A sum of squares for two coupled anharmonic coordinates

A particle in two dimensions has H = −∇² + V with V = x⁴/4 + x³y/2 + y⁴ − x²y/4 (ħ²/2m = 1). E₀ is its lowest energy. Enclose E₀ between a sum of squares and a Gaussian.

Bounds are rounded outwards (lower ones down, upper ones up). Gaps and percentages come from the rounded numbers as printed.

For any real vector field W, H = ΣAᵢ†Aᵢ + U with Aᵢ = ∂ᵢ + Wᵢ and U = V + div W − |W|². So E₀ ≥ min U.

W = (x/4, y/4) has div W = 1/2 and |W|² = x²/16 + y²/16, so
  U = x⁴/4 + x³y/2 + y⁴ − x²y/4 − x²/16 − y²/16 + 1/2
    = (1/4)(x² + xy − y² − y/2 − 1/8)² + (3/4)(xy/3 + y² − y/6 − 5/12)² + (1/6)(xy + y + 13/16)² + (1/4)(y − 13/16)² + 93/1024
and E₀ ≥ 93/1024 > 0.090.

W = (x/2 + y/5 + 1/5, x/5 + 4y/5 − 1/5) has div W = 13/10 and |W|² = 29x²/100 + 13xy/25 + 17y²/25 + 3x/25 − 6y/25 + 2/25, so
  U = x⁴/4 + x³y/2 + y⁴ − x²y/4 − 29x²/100 − 13xy/25 − 17y²/25 − 3x/25 + 6y/25 + 61/50
    = (1/4)(x² + xy − 2y²/3 − y/2 − 97/150)² + (8/9)(3xy/16 + y² + 3x/32 − 3y/32 − 239/400)² + (5/96)(xy − 3x/10 + 11y/10 + 43/125)² + (1/48)(x + 2y/5 − 29/125)² + (3/100)(y − 71/75)² + 7162/9375
and E₀ ≥ 7162/9375 > 0.763.

W = (2x/5 + 3y/20 + 1/10, −x²/8 + 3x/20 + y − 1/25) has div W = 7/5 and |W|² = x⁴/64 − 3x³/80 − x²y/4 + 77x²/400 + 21xy/50 + 409y²/400 + 17x/250 − y/20 + 29/2500, so
  U = 15x⁴/64 + x³y/2 + y⁴ + 3x³/80 − 77x²/400 − 21xy/50 − 409y²/400 − 17x/250 + y/20 + 3471/2500
    = (15/64)(x² + 16xy/15 − 2y²/3 + 2x/25 − 8y/75 − 32/75)² + (43/48)(8xy/43 + y² + 9x/215 − 4y/215 − 698/1075)² + (51/3440)(xy − 2x/15 + 82y/255 + 127/255)² + (1/240)(x + y/5 − 4/25)² + (6/2125)(y + 9/20)² + 9637/10000
and E₀ ≥ 9637/10000 > 0.963.

Upper bound. Let ψ² be Gaussian with covariance C = [[α, κ], [κ, β]] and mean (x₀, y₀), so that its kinetic energy is tr C⁻¹/4. Here ⟨V⟩ = x₀⁴/4 + 3x₀²α/2 + 3α²/4 + x₀³y₀/2 + 3x₀²κ/2 + 3x₀y₀α/2 + 3ακ/2 + y₀⁴ + 6y₀²β + 3β² − x₀²y₀/4 − x₀κ/2 − y₀α/4. With α = 1/2, β = 1/3, κ = 0, x₀ = 0 and y₀ = 0, E₀ ≤ (1/2 + 3/4) + (3/16 + 1/3) = 85/48 < 1.771.

So 0.963 ≤ E₀ ≤ 1.771, a gap of 45% of the zero-point energy (1.80). Numerically (uncertified) E₀ ≈ 1.6764. On the same scale the lower bounds 0.090, 0.763 and 0.963 miss it by 88%, 51% and 40%, and the upper by 5.3%.